At which order in the interaction does each density-matrix bound fail? Vinylene carbonate (C₃H₂O₃), (8e, 8o)

The model geometry is planar C2v, with these bond lengths in Å: C1–O1 1.19; C1–O2, C1–O3 1.36; C2–O2, C3–O3 1.36; C2–C3 1.33; C2–H1, C3–H2 1.07. Angles: O3–C1–O2 108°, H1–C2–O2 118°. H is the Coulomb Hamiltonian of 8 electrons in the 8 active orbitals of a ¹A₁ CASSCF/cc-pVDZ solution, with 18 inner orbitals (10 a₁, 1 a₂, 1 b₁, 6 b₂) kept full. The orbitals listed are the canonical Hartree–Fock orbitals of this H. This finite model is defined by its integrals in double precision, and its lower bounds say nothing about the continuum.

Orbitals (C2v labels; main atomic weights):
1 (a₁): σ(C1–O2, C1–O3); O2/O3 2p 56%, C1 2s 21%
2 (b₂): σ(C1–O2, C1–O3); O2/O3 2p 67%, C1 2p 24%
3 (b₁): π(C1–O1); O1 2p 65%, C1 2p 27%
4 (b₁): mixed π; C2/C3 2p 86%
5 (a₂): π*(C2–C3); C2/C3 2p 94%
6 (b₁): π*(C1–O1); C1 2p 58%, O1 2p 26%
7 (a₁): σ*(C1–O2, C1–O3); C1 2s 38%, O2/O3 2p 31%
8 (b₂): σ*(C1–O2, C1–O3); C1 2p 50%, O2/O3 2p 20%, non-valence 15%

The determinant Φ with occupations |22220000⟩ lies at −339.3599 hartree. E is H's lowest singlet eigenvalue, in millihartree (mEh) from there, and −E will be called the correlation energy. Now let F be Φ's Fock operator and H(λ) = F + λ(H − F), with integrals again in double precision. E(λ) is its lowest singlet eigenvalue minus ⟨Φ|H(λ)|Φ⟩. How do the lower bounds on E(λ)/λ² depend on λ?

Energy bounds are rounded outwards (lower ones down, upper ones up). The gaps and percentages that follow come from the printed numbers.

⟨H⟩ is linear in the one- and two-electron density matrices (the moments), so its minimum under conditions that every state obeys is a lower bound, here certified in interval arithmetic. The minimizing moments are called the optimum. With annihilators a, occupations n = a†a and their total N, ⟨B†B⟩ ≥ 0 for any linear combination B of monomials aa (D), a†a† (Q) or a†a (G). For aaa (T1) or a†aa (T2), the three-electron terms cancel in ⟨B†B + BB†⟩ ≥ 0. The moments are spin-invariant, and obey the sum rules ⟨X(N − 8)⟩ = ⟨XS_z⟩ = 0 for X = 1 or a†a.

The orbital energies are −1022, −802, −542, −387, 223, 368, 644, 897 mEh. As λ → 0, E/λ² tends to the MP2 energy. In it, moving electrons i,j → a,b gives −c(x² + y² − xy)/Δ, with the repulsion integrals x = (i,a|j,b) and y = (i,b|j,a), the rise Δ in orbital energies, and c = 1, 2 or 4 orderings of the indices. The largest terms are:
3,3 → 6,6: (3,6|3,6) = 157, so −157²/1820 = −13.5
4,4 → 5,5: (4,5|4,5) = 126, so −126²/1220 = −13.0
1,2 → 7,8: (1,7|2,8) = −111 and (1,8|2,7) = −79, so −4×(111² + 79² − 111×79)/3365 = −11.6
1,1 → 7,7: (1,7|1,7) = 138, so −138²/3332 = −5.7
2,2 → 7,7: (2,7|2,7) = 119, so −119²/2892 = −4.9
2,2 → 8,8: (2,8|2,8) = 121, so −121²/3398 = −4.3
3,4 → 6,6: (3,6|4,6) = −43, so −2×43²/1665 = −2.2
From unrounded integrals, all terms add up to −62.77 (uncertified).

Bounds on E/λ², from above by the numerically exact full-CI state Ψ, with each gap as a share of that correlation energy. Pauli caps each spin orbital at one electron, and – was not solved. At λ = 2, the lowest state is no longer one that resembles Φ.
λ | weight of Φ | upper | D+Pauli | DQ | DG | DQG | DQG+T1 | DQG+T1+T2
1/32 | 0.99997 | −63.461 | −61783 (97256%) | −233.4 (268%) | −67.07 (5.7%) | −66.38 (4.6%) | −64.146 (1.1%) | –
1/16 | 0.99987 | −64.168 | −31160 (48460%) | −232.7 (263%) | −67.81 (5.7%) | −67.12 (4.6%) | −64.849 (1.1%) | –
1/8 | 0.9995 | −65.6358 | −15841 (24035%) | −231.3 (252%) | −69.36 (5.7%) | −68.65 (4.6%) | −66.308 (1.0%) | −65.6362 (0.00061%)
1/4 | 0.9976 | −68.7951 | −8166 (11770%) | −229.0 (233%) | −72.71 (5.7%) | −71.96 (4.6%) | −69.463 (0.97%) | −68.7968 (0.0025%)
1/2 | 0.9881 | −76.1971 | −4302 (5546%) | −226.6 (197%) | −80.64 (5.8%) | −79.78 (4.7%) | −76.913 (0.94%) | −76.2071 (0.013%)
1 | 0.919 | −97.5353 | −2334 (2293%) | −289.2 (197%) | −103.96 (6.6%) | −102.51 (5.1%) | −98.716 (1.2%) | −97.6186 (0.085%)
2 | 0.000 | −202.699 | −1614 (696%) | −1116 (451%) | −217.18 (7.1%) | −213.21 (5.2%) | −205.88 (1.6%) | −203.493 (0.39%)
−1/2 | 0.9945 | −53.5452 | −6270 (11610%) | −252.8 (372%) | −57.06 (6.6%) | −56.41 (5.4%) | −54.410 (1.6%) | −53.5505 (0.0099%)
−1 | 0.983 | −46.8062 | −3563 (7512%) | −391 (735%) | −50.69 (8.3%) | −49.89 (6.6%) | −47.939 (2.4%) | −46.8274 (0.045%)
seconds at λ = 1 | – | – | 0.1 | 0.2 | 0.2 | 0.3 | 0.5 | 3.3

If a gap in E goes as λᵖ, then doubling λ multiplies the gap in E/λ² by 2ᵖ⁻².
conditions | λ | p
D+Pauli | 1/32 to 1/16 | 2 + log₂(31095.832/61719.539) = 1.0
DQ | 1/32 to 1/16 | 2 + log₂(168.532/169.939) = 2.0
DG | 1/32 to 1/16 | 2 + log₂(3.642/3.609) = 2.0
DQG | 1/32 to 1/16 | 2 + log₂(2.952/2.919) = 2.0
DQG+T1 | 1/32 to 1/16 | 2 + log₂(0.681/0.685) = 2.0
DQG+T1+T2 | 1/4 to 1/2 | 2 + log₂(0.0100/0.0017) = 4.6
To judge by these couplings: D+Pauli fails already at first order; DQ, DG, DQG and DQG+T1 get the second-order (MP2) term wrong; DQG+T1+T2 has an error that falls much faster than λ².

An eigenvalue is the least value of a condition's mean square over B with coefficients of norm 1. These are uncertified, like the moments below (– if above −10⁻⁵).
λ | 1/8 | 1/4 | 1/2 | 1 | 2 | −1/2 | −1
G at the DQ optimum | −0.0072 | −0.028 | −0.11 | −1.3 | −2.9 | −0.12 | −0.86
T1 at the DQG optimum | −0.00005 | −0.00023 | −0.00095 | −0.0053 | −0.055 | −0.00055 | −0.0018
T2 at the DQG optimum | −0.00011 | −0.00053 | −0.0026 | −0.014 | −0.094 | −0.0012 | −0.0034

At λ = 1/4, the DQ optimum violates G, for example on orbitals 3 [π(C1–O1)] and 6 [π*(C1–O1)]. Take B₁ = a†₆↓a₃↓ and B₂ = a†₃↑a₆↑.
rounded mean of | Ψ | DQ
B₁†B₁ = n₃↓(1−n₆↓) = n₃↓ − n₃↓n₆↓ | 0.9992 | 0.9974
B₂†B₂ = (1−n₃↑)n₆↑ = n₆↑ − n₃↑n₆↑ | 0.0006 | 0.0004
B₁†B₂ = a†₃↓a₆↓a†₃↑a₆↑ = a†₃↑a†₃↓a₆↓a₆↑ | −0.0238 | −0.0545
In the last column the cross term's size exceeds the Cauchy–Schwarz limit √(0.9974×0.0004) = 0.0200. For B = B₁ + 12B₂, ⟨B†B⟩ = 0.9974 + 144×0.0004 − 24×0.0545 = −0.2530, against 0.5144 in Ψ.

At λ = 1/4, the DQG optimum violates T1, for example on orbitals 2 [σ(C1–O2, C1–O3)], 4 [mixed π] and 5 [π*(C2–C3)]. For B = a₅↑a₄↑a₂↓ (braces are anticommutators), {B†, B} = n₂↓n₄↑n₅↑ + (1−n₂↓)(1−n₄↑)(1−n₅↑) = 1 − n₂↓ − n₄↑ − n₅↑ + n₂↓n₄↑ + n₂↓n₅↑ + n₄↑n₅↑ has the mean 0.00005 in Ψ, but −0.00004 in that optimum.

At λ = 1/4, the DQG optimum violates T2, for example on orbitals 1 [σ(C1–O2, C1–O3)], 4 [mixed π] and 5 [π*(C2–C3)]. Take B₁ = a†₁↓a₅↓a₅↑ and B₂ = a†₁↓a₄↓a₄↑.
rounded mean of | Ψ | DQG
{B₁†, B₁} = (1−n₁↓)n₅↑n₅↓ + n₁↓(1−n₅↑)(1−n₅↓) = n₁↓ − n₁↓n₅↑ − n₁↓n₅↓ + n₅↑n₅↓ | 0.99869 | 0.99904
{B₂†, B₂} = (1−n₁↓)n₄↑n₄↓ + n₁↓(1−n₄↑)(1−n₄↓) | 0.00116 | 0.00078
{B₁†, B₂} = [(1−n₁↓) + n₁↓]a†₅↑a†₅↓a₄↓a₄↑ = a†₅↑a†₅↓a₄↓a₄↑ | −0.02927 | −0.02902
In the last column the cross term's size exceeds the Cauchy–Schwarz limit √(0.99904×0.00078) = 0.02792. For B = B₁ + 30B₂, ⟨B†B + BB†⟩ = 0.99904 + 900×0.00078 − 60×0.02902 = −0.04016, against 0.28649 in Ψ.

At λ = 2, the DQ optimum violates G, for example on orbitals 1 [σ(C1–O2, C1–O3)], 3 [π(C1–O1)] and 7 [σ*(C1–O2, C1–O3)]. Take B₁ = a†₃↑a₇↓ and B₂ = a†₃↑a₁↓.
rounded mean of | Ψ | DQ
B₁†B₁ = (1−n₃↑)n₇↓ = n₇↓ − n₃↑n₇↓ | 0.056 | −0.111
B₂†B₂ = n₁↓(1−n₃↑) = n₁↓ − n₁↓n₃↑ | 0.426 | −0.176
B₁†B₂ = (1 − n₃↑)a†₇↓a₁↓ | −0.027 | 0.577
The last column's −0.176 for B₂ is already impossible, and the cross term makes it worse. For B = B₁ − B₂, ⟨B†B⟩ = −0.111 − 0.176 − 2×0.577 = −1.441, against 0.536 in Ψ.

At λ = −1, the DG optimum violates Q, for example on orbitals 1 [σ(C1–O2, C1–O3)], 3 [π(C1–O1)], 6 [π*(C1–O1)] and 7 [σ*(C1–O2, C1–O3)]. Take B₁ = a†₃↑a†₆↑ and B₂ = a†₁↑a†₇↑.
rounded mean of | Ψ | DG
B₁†B₁ = (1−n₃↑)(1−n₆↑) = 1 − n₃↑ − n₆↑ + n₃↑n₆↑ | 0.0003 | 0.0001
B₂†B₂ = (1−n₁↑)(1−n₇↑) = 1 − n₁↑ − n₇↑ + n₁↑n₇↑ | 0.0006 | 0.0000
B₁†B₂ = a₆↑a₃↑a†₁↑a†₇↑ = a†₁↑a†₇↑a₆↑a₃↑ | 0.0000 | 0.0007
In the last column B₂ has a mean square of about zero, which by Cauchy–Schwarz leaves no room for such a cross term. For B = B₁ − B₂, ⟨B†B⟩ = 0.0001 + 0.0000 − 2×0.0007 = −0.0013, against 0.0009 in Ψ.

The DQ gap is 30 times the DG gap with repulsion (λ = 1), and 89 times it with attraction (λ = −1).